The one-dimensional soft-Coulomb model of [He–H–H–H–He]³⁺

Four electrons on a continuous line repel by w(r) = 1/√(r² + 1), in atomic units. Fixed nuclei of charges 2, 1, 1, 1 and 2 at x = −4.75, −1.75, −0.25, 2.75 and 4.75 attract each with v(x) = −2/√((x + 4.75)² + 1) − 1/√((x + 1.75)² + 1) − 1/√((x + 0.25)² + 1) − 1/√((x − 2.75)² + 1) − 2/√((x − 4.75)² + 1). E is the lowest singlet. Nuclear repulsion is not included.

Bounds, including those on v, orbital energies and Onsager's cost, are rounded outwards (lower ones down, upper ones up). Gaps and the percentage recovered come from the printed numbers.

Cutting the line at ±11 with Neumann conditions can only lower E, and v ≥ −0.730 outside. With one, two, three or four electrons out there, their repulsion dropped and the rest bounded as below, the energy is at least −6.975 − 0.730 = −7.705, −5.020 − 2 × 0.730 = −6.480, −2.642 − 3 × 0.730 = −4.832 or −4 × 0.730 = −2.920. So a lower bound for |x| < 11 holds on the whole line, up to −7.705.

At the nuclei, v(−4.75) = −2 − 1/√10 − 1/√21.25 − 1/√57.25 − 2/√91.25 = −2.875, v(−1.75) = −2/√10 − 1 − 1/√3.25 − 1/√21.25 − 2/√43.25 = −2.708, v(−0.25) = −2/√21.25 − 1/√3.25 − 1 − 1/√10 − 2/√26 = −2.697, v(2.75) = −2/√57.25 − 1/√21.25 − 1/√10 − 1 − 2/√5 = −2.692 and v(4.75) = −2/√91.25 − 1/√43.25 − 1/√26 − 1/√5 − 2 = −3.005. Inside the cuts, orbitals 1 to 6 have energies of at least −2.642, −2.549, −2.390, −2.165, −1.911, −1.602. Dropping w gives E ≥ −2 × 2.642 − 2 × 2.549 = −10.382.

Onsager: w is positive definite, so the four electrons with countercharges 0.9, 0.7, 0.4, 0.7 and 1 at −4.75, −1.75, −0.25, 2.75 and 4.75 have energy ≥ 0, self-terms included. In place of their repulsion, v becomes −1.1/√((x + 4.75)² + 1) − 0.3/√((x + 1.75)² + 1) − 0.6/√((x + 0.25)² + 1) − 0.3/√((x − 2.75)² + 1) − 1/√((x − 4.75)² + 1), at a cost of ½(4 + 0.9² + 0.7² + 0.4² + 0.7² + 1²)w(0) + 0.28w(1.5) + 0.7w(2) + 0.91w(3) + 0.85w(4.5) + 0.4w(5) + 0.7w(6.5) + 0.63w(7.5) + 0.9w(9.5) ≤ 4.778. The new levels inside the cuts give E ≥ −2 × 1.192 − 2 × 1.145 − 4.778 = −9.452, recovering 52% of w's effect (about 1.79).

A preliminary trial state gives E ≤ −8.59. Bazley's inequality w ≥ P[P(w + c)⁻¹P]⁻¹P − c holds for any projection P and shift c > 0. If P keeps the orbital products with energy under the cutoff −8.59 + 6c, all others stay at or above −8.59, and a finite matrix gives the bound. Projected singly, the pairs in the orbitals (1,1,2,2), even or odd under exchange, would trade means for harmonic means:
pair | number | ⟨w⟩ | 1/⟨1/(w + 0.02)⟩ − 0.02
(1,1) even | 1 | 0.661 | 0.536
(1,2) odd | 3 | 0.229 − 0.039 ≈ 0.190 | 0.170
(1,2) even | 1 | 0.229 + 0.039 ≈ 0.268 | 0.191
(2,2) even | 1 | 0.537 | 0.389
First order is about −10.382 + 0.661 + 3 × 0.190 + 0.268 + 0.537 ≈ −8.346. The cutoff −8.47 keeps 108 singlets and gives −8.608. The best trial state's main configurations in the first eight orbitals have these uncertified weights.
orbitals | energy | in that matrix's lowest state | in the best trial state
(1,1,2,2) | −2 × 2.642 − 2 × 2.549 = −10.382 | 0.5964 | 0.5902
(1,1,2,3) | −2 × 2.642 − 2.549 − 2.390 = −10.223 | 0.2355 | 0.2331
(1,1,3,3) | −2 × 2.642 − 2 × 2.390 = −10.064 | 0.0717 | 0.0724
(1,1,3,4) | −2 × 2.642 − 2.390 − 2.165 = −9.839 | 0.0152 | 0.0159
(1,1,2,5) | −2 × 2.642 − 2.549 − 1.911 = −9.744 | 0.0137 | 0.0132
(1,1,2,4) | −2 × 2.642 − 2.549 − 2.165 = −9.998 | 0.0123 | 0.0116
(1,1,2,6) | −2 × 2.642 − 2.549 − 1.602 = −9.435 | 0.0078 | 0.0078
all others | – | 0.0474 | 0.0558

Rayleigh–Ritz with walls at ±11 gives upper bounds, and gaps are relative to w's effect, 1.79.
c | cutoff | Neumann states | lower | upper | gap | time
0.02 | −8.47 | 108 | −8.608 | −8.592 | 0.89% | 0.12 s
0.15 | −7.69 | 294 | −8.6009 | −8.5959 | 0.28% | 0.22 s
0.3 | −6.79 | 728 | −8.5986 | −8.5966 | 0.11% | 0.63 s
With fewer states, Neumann cuts at ±6 give −8.822 inside but only −9.147 outside, and walls there give −8.366. Neumann cuts at ±8 give −8.602 inside and −8.131 outside, and walls there give −8.594. Altogether −8.5986 ≤ E ≤ −8.5966.

Moving the five nuclei gives:
spacings | nuclear repulsion | that plus E
2, 0.5, 2, 1 | 7.0958 | [−3.7224, −3.7191]
2.5, 1, 2.5, 1.5 | 5.4896 | [−4.0316, −4.0291]
3, 1.5, 3, 2 | 4.42802 | [−4.1706, −4.1685]
3.5, 2, 3.5, 2.5 | 3.6951 | [−4.2244, −4.2212]
4.5, 3, 4.5, 3.5 | 2.7657 | [−4.2259, −4.2213]